Relaxation rate of a birth–death process with pairwise autocatalysis

A count n = 0, 1, 2, … rises by one at rate b(n) = 3 + 4n + n(n − 1) (inflow + division + pairwise autocatalysis) and falls by one at rate d(n) = 2n(n + 1) (recombination with an excess partner). Bound the generator's gap Δ, with no cut-off on n.

Bounds are rounded outwards (lower ones down, upper ones up), and the constant B in Hardy's inequality is rounded up. Percentages come from the printed bounds.

For any observable f, the differences f(n+1) − f(n) decay under a tridiagonal matrix whose row n is −d(n), a(n) = b(n) + d(n+1), −b(n+1). Constants drop out, so its lowest level is Δ. A positive trial vector with successive ratios v(n) gives Chen's Barta-type bound Δ ≥ inf κ(n), κ = a(n) − d(n)/v(n−1) − b(n+1)v(n).
With v = 1, κ = 2n, and runs 0, 2, 4, 6, 8, 10, …. Its least value is at n = 0, and gives no bound.

From π(n+1)/π(n) = b(n)/d(n+1), the equilibrium π runs 0.3731, 0.2799, 0.1632, 0.0884, 0.0464, 0.0240, 0.0123, 0.0062, 0.0032, …, with median 1. Hardy's inequality gives Δ ≥ 1/(4B), where B is the largest product of a tail's probability and the resistance Σ1/(πb) between it and the median. From the unrounded π, the largest on each side are 1/b(0) = 1/3 for n = 0 and 0.184 × 0.982 for n ≥ 3. So Δ ≥ 1/(4 × 0.334) ≥ 0.748.

To force κ ≥ x, take p(n) = b(n+1)v(n) from the pivots p(n) = a(n) − x − b(n)d(n)/p(n−1):
n | b | d | a | p at x = 3.31, rounded down | at 3.33, up
0 | 3 | 0 | 7 | 3.69 | 3.67
1 | 7 | 4 | 19 | 8.1 | 8.05
2 | 13 | 12 | 37 | 14.4 | 14.3
3 | 21 | 24 | 61 | 22.6 | 22.5
4 | 31 | 40 | 91 | 32.8 | 32.6
5 | 43 | 60 | 127 | 45 | 44.6
6 | 57 | 84 | 169 | 59.2 | 58.4
7 | 73 | 112 | 217 | 75.5 | 73.7
8 | 91 | 144 | 271 | 94.1 | 89.9
9 | 111 | 180 | 331 | 115 | 106
10 | 133 | 220 | 397 | 139 | 118
11 | 157 | 264 | 469 | 167 | 115
12 | 183 | 312 | 547 | 201 | 47.2
13 | 211 | 364 | 631 | 245 | −999
14 | 241 | 420 | 721 | – | –
As p(13) ≥ b(14), continue with v = 1. Then κ(14 + j) − 3.31 ≥ 2j + 24.69 ≥ 0, so Δ ≥ 3.31. The pivot −999 shows that a finite block has a level at or below 3.33, so Δ ≤ 3.33.

The same two tests, with x optimized:
pivots kept | tail v | Δ ≥ | Δ ≤ | width over the best upper bound | seconds
3 | 1 | 2.08 | 4.21 | 64% | 0.02
6 | 1 | 3.17 | 3.48 | 9.3% | 0.02
9 | 1 | 3.306 | 3.346 | 1.2% | 0.02
11 | 1 | 3.3166 | 3.3270 | 0.31% | 0.01
14 | 1 | 3.31936 | 3.3208 | 0.043% | 0.02
17 | 1 | 3.31965 | 3.31983 | 0.0054% | 0.02
20 | 1 | 3.31968 | 3.31971 | <0.001% | 0.02

So 3.31968 ≤ Δ ≤ 3.31971, a width of under 0.001% of the upper bound. Hardy reaches 23% of that bound. The test function n has ⟨b⟩/Var n ≈ 11.4/2.52, about 1.36 times that bound (uncertified).